A quantum dot of 20 unit cubes in three layers

Layer 1:
· A · ·
B C D E
F G H I

Layer 2:
· J · ·
K L M ·
N O P Q

Layer 3:
· · · ·
R S T ·
· · · ·

Layers are stacked along z, with x to the right and y up the page. Bound the lowest eigenvalue λ of the continuum −∇² in the union of A to T, with ψ = 0 on its surface. How is the kinetic energy shared between the directions?

Bounds, including the ranges in percent, are rounded outwards (lower ones down, upper ones up). Gaps and those ranges come from the printed bounds.

Enlarging the dot lowers λ, so the enclosing 4×3×3 box gives λ ≥ π²(1/16 + 1/9 + 1/9) ≥ 2.810. The ball of the same volume 20, with a radius just under 1.6839, lies lower too (Faber–Krahn), so λ ≥ π²/1.6839² ≥ 3.480. Along a wall-to-wall chord of length ℓ, the kinetic energy is at least π²/ℓ² per unit probability. Summed over the axis-parallel chords through a point, 1/ℓ² is 1/16 + 1/9 + 1/9 = 41/144 in C; 1/9 + 1/9 + 1/9 = 1/3 in L; 1/16 + 1/9 + 1/4 = 61/144 in B, D, G and O; 1/9 + 1/9 + 1/4 = 17/36 in K and M; 1/16 + 1/4 + 1/4 = 9/16 in F, H, I, N and P; 1/9 + 1/9 + 1 = 11/9 in R, S and T; and no less in A, E, J and Q. So λ ≥ 41π²/144 ≥ 2.810.

A plane section, which costs at least its own lowest level (certified separately), can replace two of the chords. Each cube then pays for its section and for the chord normal to it.

normal | sections and their lower bounds | a cheapest cube | λ ≥
x | ACGJLOS 3.26; BFKNR, DHMPT 4.69; EIQ 9.58 | C: 3.26 + π²/16 | 3.87
y | BCDEKLMRST 2.17; FGHINOPQ 3.08; AJ 12.33 | C: 2.17 + π²/9 | 3.26
z | ABCDEFGHI 2.88; JKLMNOPQ 3.21; RST 10.96 | B: 2.88 + π²/9 | 3.97

The inscribed 3×2×2 box BCDFGHKLMNOP gives λ ≤ 11π²/18 ≤ 6.032. A better trial state mixes the normalized ground states of four boxes, each extended by zero: u₁ on BCDFGHKLMNOP (3×2×2, level 6.032), u₂ on BCDKLMRST (3×1×3, level 12.07), u₃ on BCDEFGHI (4×2×1, level 12.96) and u₄ on ACGJLO (1×3×2, level 13.44). Where they overlap, (∫uᵢuⱼ, ∫∇uᵢ·∇uⱼ) is (0.486, 2.27) for u₁u₂; (0.534, 2.97) for u₁u₃; (0.580, 2.71) for u₁u₄; (0.191, 0.801) for u₂u₃; (0.415, 1.37) for u₂u₄; (0.281, 1.18) for u₃u₄. These are rounded to the safe side, and ψ = 20u₁ + 2u₂ + u₃ + 2u₄ has ∫ψ² ≥ 520.848 and ∫|∇ψ|² ≤ 3063.884, so λ ≤ 5.883.

Hersch's method gives each shared face its own number p, and adds p∫ψ² over that face to the energy on one side and −p∫ψ² on the other, which changes nothing in total. Each cube then separates into intervals with these Robin coefficients at their ends (∞ at walls), and λ is at least the lowest cube's level. The table gives each interval's two coefficients and its ground state, with rounded constants and coordinates measured within the cube, and adds up the exact levels, each rounded down.

cube | x ends: ground state | y | z | level ≥
A | (∞, ∞): sin(πx) | (−2.5, ∞): sinh(2.46(1−y)) | (∞, −0.4): sin(1.26z) | 9.86 − 6.08 + 1.59 = 5.37
B | (∞, −1): x | (0.2, ∞): sin(1.69(1−y)) | (∞, −0.1): sin(1.50z) | 2.85 + 2.26 = 5.11
C | (1, 0.8): cos(1.25x − 0.68) | (0.1, 2.5): sin(1.20(1−y) + 0.45) | (∞, −0.2): sin(1.43z) | 1.55 + 1.45 + 2.05 = 5.05
D | (−0.8, 2.3): sinh(0.477(1−x) + 0.21) | (0.1, ∞): sin(1.63(1−y)) | (∞, 0.1): sin(1.63z) | −0.23 + 2.66 + 2.66 = 5.09
E | (−2.3, ∞): sinh(2.25(1−x)) | (−0.8, ∞): sin(0.759(1−y)) | (∞, ∞): sin(πz) | −5.06 + 0.57 + 9.86 = 5.37
F | (∞, −0.6): sin(1.05x) | (∞, −0.2): sin(1.43y) | (∞, −0.2): sin(1.43z) | 1.10 + 2.05 + 2.05 = 5.20
G | (0.6, 0.3): cos(0.905x − 0.59) | (∞, −0.1): sin(1.50y) | (∞, −0.2): sin(1.43z) | 0.81 + 2.26 + 2.05 = 5.12
H | (−0.3, 1.7): sin(0.774(1−x) + 0.43) | (∞, −0.1): sin(1.50y) | (∞, −0.1): sin(1.50z) | 0.59 + 2.26 + 2.26 = 5.11
I | (−1.7, ∞): sinh(1.55(1−x)) | (∞, 0.8): sin(1.96y) | (∞, 0.7): sin(1.92z) | −2.42 + 3.83 + 3.68 = 5.09
J | (∞, ∞): sin(πx) | (−2.8, ∞): sinh(2.78(1−y)) | (0.4, ∞): sin(1.79(1−z)) | 9.86 − 7.72 + 3.20 = 5.34
K | (∞, −0.9): sin(0.542x) | (0.5, ∞): sin(1.84(1−y)) | (0.1, 2.3): sin(1.18(1−z) + 0.47) | 0.29 + 3.37 + 1.39 = 5.05
L | (0.9, 0.7): cos(1.18x − 0.65) | (0.5, 2.8): sin(1.43(1−y) + 0.47) | (0.2, 2.5): sin(1.26(1−z) + 0.47) | 1.40 + 2.05 + 1.58 = 5.03
M | (−0.7, ∞): sin(0.921(1−x)) | (0.4, ∞): sin(1.79(1−y)) | (−0.1, 2.4): sin(1.06(1−z) + 0.42) | 0.84 + 3.20 + 1.12 = 5.16
N | (∞, −0.7): sin(0.921x) | (∞, −0.5): sin(1.17y) | (0.2, ∞): sin(1.69(1−z)) | 0.84 + 1.35 + 2.85 = 5.04
O | (0.7, 0.3): cos(0.945x − 0.64) | (∞, −0.5): sin(1.17y) | (0.2, ∞): sin(1.69(1−z)) | 0.89 + 1.35 + 2.85 = 5.09
P | (−0.3, 2.4): sin(0.891(1−x) + 0.36) | (∞, −0.4): sin(1.26y) | (0.1, ∞): sin(1.63(1−z)) | 0.79 + 1.59 + 2.66 = 5.04
Q | (−2.4, ∞): sinh(2.36(1−x)) | (∞, ∞): sin(πy) | (−0.7, ∞): sin(0.921(1−z)) | −5.56 + 9.86 + 0.84 = 5.14
R | (∞, −0.8): sin(0.759x) | (∞, ∞): sin(πy) | (−2.3, ∞): sinh(2.25(1−z)) | 0.57 + 9.86 − 5.06 = 5.37
S | (0.8, 0.7): cos(1.15x − 0.61) | (∞, ∞): sin(πy) | (−2.5, ∞): sinh(2.46(1−z)) | 1.32 + 9.86 − 6.08 = 5.10
T | (−0.7, ∞): sin(0.921(1−x)) | (∞, ∞): sin(πy) | (−2.4, ∞): sinh(2.36(1−z)) | 0.84 + 9.86 − 5.56 = 5.14

Hence λ ≥ 5.03, set by L, which beats the planes' 3.97. Subdividing tightens this. Each row below uses the optimal p on its grid for the lower bound, and Rayleigh–Ritz with piecewise triquadratic functions for the upper one. Graded parts grow as 1:3:5 from both ends.

parts per side | numbers p | functions | lower | upper | gap/upper | time
1 | 33 | 71 | 5.09 | 5.49 | 7.3% | 20 ms
2 equal | 372 | 887 | 5.18 | 5.42 | 4.4% | 70 ms
4 equal | 3408 | 8591 | 5.28 | 5.40 | 2.2% | 1.3 s
4 graded | 3408 | 8591 | 5.312 | 5.387 | 1.4% | 1.3 s
6 graded | 11988 | 30791 | 5.344 | 5.383 | 0.72% | 10 s

Let T be the ground state's kinetic energy along one axis. Multiplying that term by t is the same as dividing lengths along the axis by √t, and the new level is at most 5.383 + (t − 1)T.

axis | t | lower | upper | hence
x | 0.64 | 4.885 | 4.960 | T ≤ 1.39
x | 1.44 | 5.769 | 5.846 | T ≥ 0.877
y | 0.64 | 4.493 | 4.559 | T ≤ 2.48
y | 1.44 | 6.227 | 6.316 | T ≥ 1.91
z | 0.64 | 4.555 | 4.616 | T ≤ 2.30
z | 1.44 | 6.186 | 6.280 | T ≥ 1.82

With 5.344 ≤ λ ≤ 5.383, T is 16% to 27% of λ along x (the best trial state has 20.5%), 35% to 47% of λ along y (the best trial state has 40.8%) and 33% to 44% of λ along z (the best trial state has 38.7%).